Building the Kantorovich potential of four atoms on 10 sites of a honeycomb lattice

A finite lattice model has four atoms, at most one per site. Along two unit vectors at 60°, the sites are A (4,0), B (7,0), C (3,1), D (5,1), E (6,1), F (1,2), G (3,2), H (1,3), J (2,3), K (0,4):

      A     B
     C   D E
  F   G
   H J
  K

The soft-core pair energy 100/(1 + r⁶/27) is rounded to w = 96, 50, 30, 7, 4, 2, 1, 1, 0, 0, 0, 0, 0 at squared distances r² = 1, 3, 4, 7, 9, 12, 13, 16, 19, 21, 27, 28, 37. The mean occupations are ρ = A 0.4, B 0.6, C 0.6, D 0.4, E 0.2, F 0.2, G 0.4, H 0.6, J 0.2, K 0.4. A plan is a mixture of configurations (lists of occupied sites) with these means, and V is the least mean repulsion of any plan. No quantum state with these occupations has less.

The pair energies are
  B  C  D  E  F  G  H  J  K
A 4 96 50  7  7 50  4  7  1
B    1 50 96  0  2  0  0  0
C      30  4 50 96 30 50  4
D         96  1 50  2  7  0
E             0  7  0  2  0
F               30 96 50 50
G                  50 96  7
H                     96 96
J                        50

Given any potential u on the sites, call a configuration's repulsion minus its sum of u its net energy. If c is the lowest of the 210 net energies, averaging gives V ≥ c + Σ u_i ρ_i. Start from the Hartree potential Σ_{j≠i} w_ij ρ_j, rounded: u = A 107, B 42, C 130, D 110, E 104, F 133, G 158, H 117, J 162, K 83. The lowest is AEFJ, with c = 73 − 107 − 104 − 133 − 162 = −433, so V ≥ −433 + 436.4 = 3.4.

If every lowest configuration has at most k atoms in a set S, but ρ(S) > k, raising u on S by δ gains δ(ρ(S) − k), until a fuller configuration ties. Each step scans many sets for an S with a large gain. It lists the configurations that are lowest, then one that ties with them soonest and its present net energy.
1. S = BCH has ρ = 1.8 but gets none from AEFJ. BCDH has 3 there, at 113 − 42 − 130 − 110 − 117 = −286, so δ = 147/3 = 49. Now u = (107, 91, 179, 110, 104, 133, 158, 166, 162, 83), c = −433, V ≥ 91.6.
2. S = ACDFGK has ρ = 2.4 but gets 2 from AEFJ, BCDH. CEGK has 3 there, at 118 − 179 − 104 − 158 − 83 = −406, so δ = 27. Now u = (134, 91, 206, 137, 104, 160, 185, 166, 162, 110), c = −487, V ≥ 102.4.
3. S = AHK has ρ = 1.4 but gets 1 from AEFJ, BCDH, CEGK. AEGH has 2 there, at 118 − 134 − 104 − 185 − 166 = −471, so δ = 16. Now u = (150, 91, 206, 137, 104, 160, 185, 182, 162, 126), c = −503, V ≥ 108.8.
4. S = HJK has ρ = 1.2 but gets 1 from AEFJ, AEGH, BCDH, CEGK. CDJK has 2 there, at 141 − 206 − 137 − 162 − 126 = −490, so δ = 13. Now u = (150, 91, 206, 137, 104, 160, 185, 195, 175, 139), c = −516, V ≥ 111.4.
5. S = ABK has ρ = 1.4 but gets 1 from AEFJ, AEGH, BCDH, CDJK, CEGK. ABGH has 2 there, at 110 − 150 − 91 − 185 − 195 = −511, so δ = 5. Now u = (155, 96, 206, 137, 104, 160, 185, 195, 175, 144), c = −521, V ≥ 113.4.
6. S = FHK has ρ = 1.2 but gets 1 from ABGH, AEFJ, AEGH, BCDH, BCGK, CDJK, CEGK. CDHK has 2 there, at 162 − 206 − 137 − 195 − 144 = −520, so δ = 1. Now u = (155, 96, 206, 137, 104, 161, 185, 196, 175, 145), c = −522, V ≥ 113.6.

The lowest configurations can now be mixed into ρ, and such a plan attains the bound:
probability | configuration | repulsion | sum of u
0.2 | ABGH | 4 + 50 + 4 + 2 + 0 + 50 = 110 | 632
0.2 | AEFJ | 7 + 7 + 7 + 0 + 2 + 50 = 73 | 595
0.2 | BCDH | 1 + 50 + 0 + 30 + 30 + 2 = 113 | 635
0.2 | BCGK | 1 + 2 + 0 + 96 + 4 + 7 = 110 | 632
0.2 | CDHK | 30 + 30 + 4 + 2 + 0 + 96 = 162 | 684
Hence V = 0.2·110 + 0.2·73 + 0.2·113 + 0.2·110 + 0.2·162 = 113.6, which is 104.76 below the mean field, Σ_{i<j} w_ij ρ_i ρ_j = 218.36. Relative to that 104.76, the gap was 105% initially, 21% after step 1, 4.6% after step 3 and 0.19% after step 5.